Quantum bond vibrations in a C₂₅H₁₅⁺ skeleton with six six-membered rings

In a Su–Schrieffer–Heeger model without Coulomb terms, 24 π electrons in all, each of spin ½, move on 25 carbon atoms, bonded along 1–2–3–4–5–6–7–8–9–10–11–12–13–8, 1–10, 4–9, 6–17–18–19–20–21–16–17, 7–14–15–16, 19–25–24–23–22–20. The one-electron matrix h has −t on each of the 30 bonds, and each t is the coordinate of its own untruncated oscillator, with the potential (t − 1)²/κ and the quantum ω. In units of an unstrained bond's hopping, κ = 0.8 and ω = 0.05. Enclose the ground energy E, counted from the free oscillators' zero-point energy.

Bounds are rounded outwards (lower ones down, upper ones up), and both terms of a bond's energy are rounded so as to lower it. The tables' gaps come from the printed numbers.

At t = 1, det(x + h) = x(x − 1)²(x + 1)²(x²⁰ − 28x¹⁸ + 333x¹⁶ − 2206x¹⁴ + 8971x¹² − 23252x¹⁰ + 38552x⁸ − 39832x⁶ + 24021x⁴ − 7364x² + 821). The occupied Hückel levels are −2.569, −2.357, −2.047, −1.763, −1.647, −1.434, −1.275, −1.139, −1.000, −1.000, −0.784, −0.487, which before rounding give −35.006. A Lewis structure that doubles 2–3, 4–9, 5–6, 7–8, 10–11, 12–13, 14–15, 16–21, 17–18, 19–25, 20–22, 23–24, at t = 1.8, gives E ≤ −12·2.8 = −33.6.

At any geometry the electrons' energy is at least −tr|X| − μ, with X = h − μ, and tr|X| ≤ tr(A + XA⁻¹X)/2 for every matrix A > 0. That is quadratic in the t's, so H lies above a set of softened harmonic oscillators. For μ = 0 and a diagonal A, each atom adds −A/2. A bond gains −ct², with c the mean of 1/A on its two atoms, and its ground energy is −c/(1 − κc) + (ω/2)(√(1 − κc) − 1).
A = 2.4, as in McClelland's bound, gives E ≥ −25·1.2 − 30(0.625 + 0.0046) = −48.888. Better, take A = 2.2 on the 15 atoms with two bonds and 2.6 on the ten atoms with three bonds:
eight bonds of type 2–2: c = 5/11, 1 − κc = 7/11, energy −0.7143 − 0.0051
14 bonds of type 2–3: c = 60/143, 1 − κc = 95/143, energy −0.6316 − 0.0047
eight bonds of type 3–3: c = 5/13, 1 − κc = 9/13, energy −0.5556 − 0.0042
So E ≥ −(15·2.2 + 10·2.6)/2 − 8·0.7194 − 14·0.6363 − 8·0.5598 = −48.6418.

From above, relaxing the bonds to t = 1 + κp, with p the bond order, moves the levels to −3.70, −3.44, −2.99, −2.62, −2.43, −2.16, −1.90, −1.67, −1.49, −1.46, −1.18, −0.82, at an elastic cost of 8.365. From the unrounded levels, that determinant gives E ≤ −43.344, and mixing in states with one phonon and one electron–hole pair gives E ≤ −43.400 (40 ms). The unrounded levels' HOMO–LUMO gap goes from 0.487 to 0.820. The tables give upper minus lower bound relative to the upper bound's gain over Hückel, here 8.394. The choice A = |X|, with μ at the Fermi level, makes the inequality exact at one geometry. At the relaxed one its diagonal is 1.90, 2.06, 1.90, 2.32, 1.83, 2.28, 2.20, 2.29, 2.25, 2.33, 1.91, 2.06, 1.92, 1.99, 1.93, 2.31, 2.27, 1.89, 2.31, 2.32, 1.87, 1.96, 2.03, 2.02, 1.97. The first two rows are worked above, and each later bound is a separate certificate with a full matrix A.
A | E ≥ | gap
a number | −48.888 | 65%
by number of bonds | −48.6418 | 62%
|X| with every t ≈ 1.47 | −43.856 | 5.4%
|X| at the relaxed geometry | −43.594 | 2.3%
optimized (70 ms) | −43.588 | 2.2%

At the relaxed geometry the comparison potential touches the true one and is convex, so for classical nuclei that geometry is the global minimum (to 10⁻⁶ in energy). The optimized A leaves frequencies of 0.49 to 0.83 times ω. Against the determinant it loses 0.244, 2.1% of that in the potential's minimum and 97.9% in zero-point energy, while the phonon admixture gains 0.056. Uncertified:
bonds | Hückel p | relaxed t | mean t in the lower bound
1–2 | 0.68 | 1.55 | 1.54
1–10 | 0.55 | 1.44 | 1.43
2–3 | 0.66 | 1.53 | 1.53
3–4 | 0.56 | 1.45 | 1.45
4–5 | 0.56 | 1.44 | 1.44
4–9 | 0.51 | 1.41 | 1.40
5–6, 16–21 | 0.62 | 1.52 | 1.51
6–7 | 0.53 | 1.44 | 1.43
6–17 | 0.44 | 1.32 | 1.32
7–8 | 0.47 | 1.37 | 1.37
7–14, 19–25 | 0.55 | 1.42 | 1.42
8–9 | 0.54 | 1.43 | 1.43
8–13 | 0.59 | 1.48 | 1.48
9–10 | 0.53 | 1.43 | 1.43
10–11 | 0.55 | 1.44 | 1.44
11–12 | 0.68 | 1.55 | 1.55
12–13 | 0.65 | 1.52 | 1.52
14–15 | 0.74 | 1.62 | 1.61
15–16 | 0.51 | 1.37 | 1.38
16–17 | 0.49 | 1.40 | 1.39
17–18 | 0.65 | 1.54 | 1.54
18–19 | 0.58 | 1.46 | 1.46
19–20 | 0.49 | 1.41 | 1.41
20–21 | 0.59 | 1.47 | 1.47
20–22 | 0.54 | 1.41 | 1.41
22–23 | 0.73 | 1.61 | 1.61
23–24 | 0.59 | 1.44 | 1.44
24–25 | 0.73 | 1.61 | 1.60

one change | range of relaxed t | E ≥, relaxed A | E ≥, optimized A | E ≤ | gap
ω = 0.03 | as above | −43.495 | −43.492 | −43.378 | 1.4%
ω = 0.3 | as above | −44.839 | −44.694 | −43.635 | 12%
ω = 0.5 | as above | −45.835 | −45.507 | −43.786 | 20%
ω = 1 | as above | −48.325 | −47.386 | −44.085 | 36%
κ = 0.1 | 1.04 to 1.07 | −36.083 | −36.083 | −36.055 | 2.7%
κ = 0.2 | 1.09 to 1.15 | −37.158 | −37.158 | −37.104 | 2.6%
κ = 0.3 | 1.13 to 1.23 | −38.232 | −38.231 | −38.153 | 2.5%
κ = 1.2 | 1.45 to 1.95 | −47.894 | −47.874 | −47.606 | 2.1%
κ = 1.5 | 1.54 to 2.21 | unstable | −51.103 | −50.767 | 2.1%